Temple and Schur bounds for Fe₄ as a sulfide-bridged cubane

Sites 1, 2 are Fe²⁺ (s = 2); sites 3, 4 are Fe³⁺ (s = 5/2). H = Σ J Sᵢ·Sⱼ over 6 bonds (model values, cm⁻¹):
J = 220 on 3–4
J = 200 on 1–3, 2–3, 2–4
J = 180 on 1–4
J = 100 on 1–2
Bound E(S), the lowest energy of total spin S, and find the ground state's spin.

Bounds are rounded outwards (lower ones down, upper ones up), and the squared elements w and the terms of Schur's sum are rounded up. Errors and differences come from the printed numbers.

With S(…) summing spins, H is H₀ = 100 S₁·S₂ + 220 S₃·S₄ + 200 S(1,2)·S(3,4) plus V = −20 S₁·S₄. If S(1,2) and S(3,4) have spins a and b, H₀ has Kambe's levels ε = −50 a(a+1) + 10 b(b+1) + 100 S(S+1) − 2525. Also −20 S₁·S₄ ≥ −20×2×(5/2) = −100.

By Weyl, a sector's nth level is at least its nth ε − 100; ρ is this bound for n = 2. Its first Kambe state has ⟨H⟩ = η ≥ E, where each bond of V adds J × projection factors × the dot product of the groups it joins. V's squared elements w to other states follow from 6j symbols, and only nonzero ones are listed. Temple gives E ≥ η − Σw/(ρ − η) if η < ρ. The Schur complement gives E ≥ L if L < ρ and Σ w/(ε − 100 − L) ≤ η − L.

S = 0, 5 multiplets: (a, b) = (4, 4) at ε = −3325, (3, 3) at −3005, (2, 2) at −2765, (1, 1) at −2605, …
  η = −3325 − 20×(1/2)×(1/2)×(−20) = −3225, and ρ = −3105.
  To (3, 3) at −3005: w = 20²×20/7 < 1143
  Temple: E ≥ −3225 − 1143/120 ≥ −3234.53.
  Schur: L = −3233.87 works, as 1143/128.87 ≤ 8.87 ≤ 8.87.

S = 1, 13 multiplets: (a, b) = (4, 3) at ε = −3205, (4, 4) at −3125, (4, 5) at −3025, (3, 2) at −2865, …
  η = −3205 − 20×(1/2)×(1/2)×(−15) = −3130, and ρ = −3225.
  To (4, 4) at −3125: w = 20²×25/36 < 277.8
  To (3, 2) at −2865: w = 20²×729/196 < 1488
  To (3, 3) at −2805: w = 20²×27/112 < 96.43
  To (3, 4) at −2725: w = 20²×5/1764 < 1.134
  Temple fails, as η ≥ ρ.
  Schur: L = −3228.02 works, as 277.8/3.02 + 1488/263.02 + 96.43/323.02 + 1.134/403.02 ≤ 91.987 + 5.658 + 0.299 + 0.003 = 97.947 ≤ 98.02.

Diagonalization certifies −3229.1051 ≤ E(0) ≤ −3229.1050. Errors from that upper end, relative to η − E ≈ −3225 + 3229.105 = 4.105, with Schur and Ritz keeping the lowest Kambe states exactly:
  Weyl: ≥ −3425 (4772%)
  Temple: ≥ −3234.53 (132%)
  1 state: ≥ −3233.87 (116%), ≤ −3225 (100%)
  2 states: ≥ −3229.134 (0.71%), ≤ −3229.023 (2.0%)
  3 states: ≥ −3229.1053 (<0.01%), ≤ −3229.1038 (0.029%)
Second-order perturbation theory, −3225 − 1143/320 ≈ −3228.57, is too high by 13% of η − E.

For other spins Weyl gives E(2) ≥ −2965 from (4, 2), E(3) ≥ −2405 from (4, 1), E(4) ≥ −1625 from (4, 0), and no less for the rest. So S = 0 is lowest, by between −3228.02 + 3229.105 = 1.085 and −3130 + 3229.1051 = 99.1051 cm⁻¹.